Temple and Schur bounds for Mn₄ as a cubane

Sites 1, 3 are Mn⁴⁺ (s = 3/2); sites 2, 4 are Mn³⁺ (s = 2). H = Σ J Sᵢ·Sⱼ over 6 bonds (model values, cm⁻¹):
J = 40 on 1–2, 1–4, 3–4
J = 30 on 2–3
J = 12 on 2–4
J = −10 on 1–3
Bound E(S), the lowest energy of total spin S, and find the ground state's spin.

Bounds are rounded outwards (lower ones down, upper ones up), and the squared elements w and the terms of Schur's sum are rounded up. Errors and differences come from the printed numbers.

With S(…) summing spins, H is H₀ = −10 S₁·S₃ + 12 S₂·S₄ + 40 S(1,3)·S(2,4) plus V = −10 S₂·S₃. If S(1,3) and S(2,4) have spins a and b, H₀ has Kambe's levels ε = −25 a(a+1) − 14 b(b+1) + 20 S(S+1) − 34.5. Also −10 S₂·S₃ ≥ −10×2×(3/2) = −30.

By Weyl, a sector's nth level is at least its nth ε − 30; ρ is this bound for n = 2. Its first Kambe state has ⟨H⟩ = η ≥ E, where each bond of V adds J × projection factors × the dot product of the groups it joins. V's squared elements w to other states follow from 6j symbols, and only nonzero ones are listed. Temple gives E ≥ η − Σw/(ρ − η) if η < ρ. The Schur complement gives E ≥ L if L < ρ and Σ w/(ε − 30 − L) ≤ η − L.

S = 1, 10 multiplets: (a, b) = (3, 4) at ε = −574.5, (3, 3) at −462.5, (3, 2) at −378.5, (2, 3) at −312.5, …
  η = −574.5 − 10×(1/2)×(1/2)×(−15) = −537, and ρ = −492.5.
  To (3, 3) at −462.5: w = 10²×27/112 < 24.11
  To (2, 3) at −312.5: w = 10²×27/28 < 96.43
  Temple: E ≥ −537 − 120.54/44.5 ≥ −539.709.
  Schur: L = −538.023 works, as 24.11/45.523 + 96.43/195.523 ≤ 0.5297 + 0.4932 = 1.0229 ≤ 1.023.

S = 0, 4 multiplets: (a, b) = (3, 3) at ε = −502.5, (2, 2) at −268.5, (1, 1) at −112.5, (0, 0) at −34.5.
  η = −502.5 − 10×(1/2)×(1/2)×(−12) = −472.5, and ρ = −298.5.
  To (2, 2) at −268.5: w = 10²×9/5 = 180
  Temple: E ≥ −472.5 − 180/174 ≥ −473.535.
  Schur: L = −473.529 works, as 180/175.029 ≤ 1.0285 ≤ 1.029.

S = 2, 13 multiplets: (a, b) = (3, 4) at ε = −494.5, (3, 3) at −382.5, (2, 4) at −344.5, (3, 2) at −298.5, …
  η = −494.5 − 10×(1/2)×(1/2)×(−13) = −462, and ρ = −412.5.
  To (3, 3) at −382.5: w = 10²×75/112 < 66.97
  To (2, 4) at −344.5: w = 10²×5/8 = 62.5
  To (2, 3) at −232.5: w = 10²×45/56 < 80.36
  Temple: E ≥ −462 − 209.83/49.5 ≥ −466.239.
  Schur: L = −464.385 works, as 66.97/51.885 + 62.5/89.885 + 80.36/201.885 ≤ 1.2908 + 0.6954 + 0.3981 = 2.3843 ≤ 2.385.

Diagonalization certifies −537.65245 ≤ E(1) ≤ −537.65244. Errors from that upper end, relative to η − E ≈ −537 + 537.65244 = 0.65244, with Schur and Ritz keeping the lowest Kambe states exactly:
  Weyl: ≥ −604.5 (10246%)
  Temple: ≥ −539.709 (315%)
  1 state: ≥ −538.023 (57%), ≤ −537 (100%)
  2 states: ≥ −537.757 (16%), ≤ −537.235 (64%)
  3 states: ≥ −537.756 (16%), ≤ −537.236 (64%)
  5 states: ≥ −537.65257 (0.020%), ≤ −537.6511 (0.21%)
  9 states: ≥ −537.65245 (<0.01%), ≤ −537.65244 (<0.01%)

For other spins Weyl gives E(3) ≥ −404.5 from (3, 4), E(4) ≥ −244.5 from (3, 4), E(5) ≥ −44.5 from (3, 4), and no less for the rest. So S = 1 is lowest, by between −473.529 + 537.65244 = 64.12344 and −472.5 + 537.65245 = 65.15245 cm⁻¹.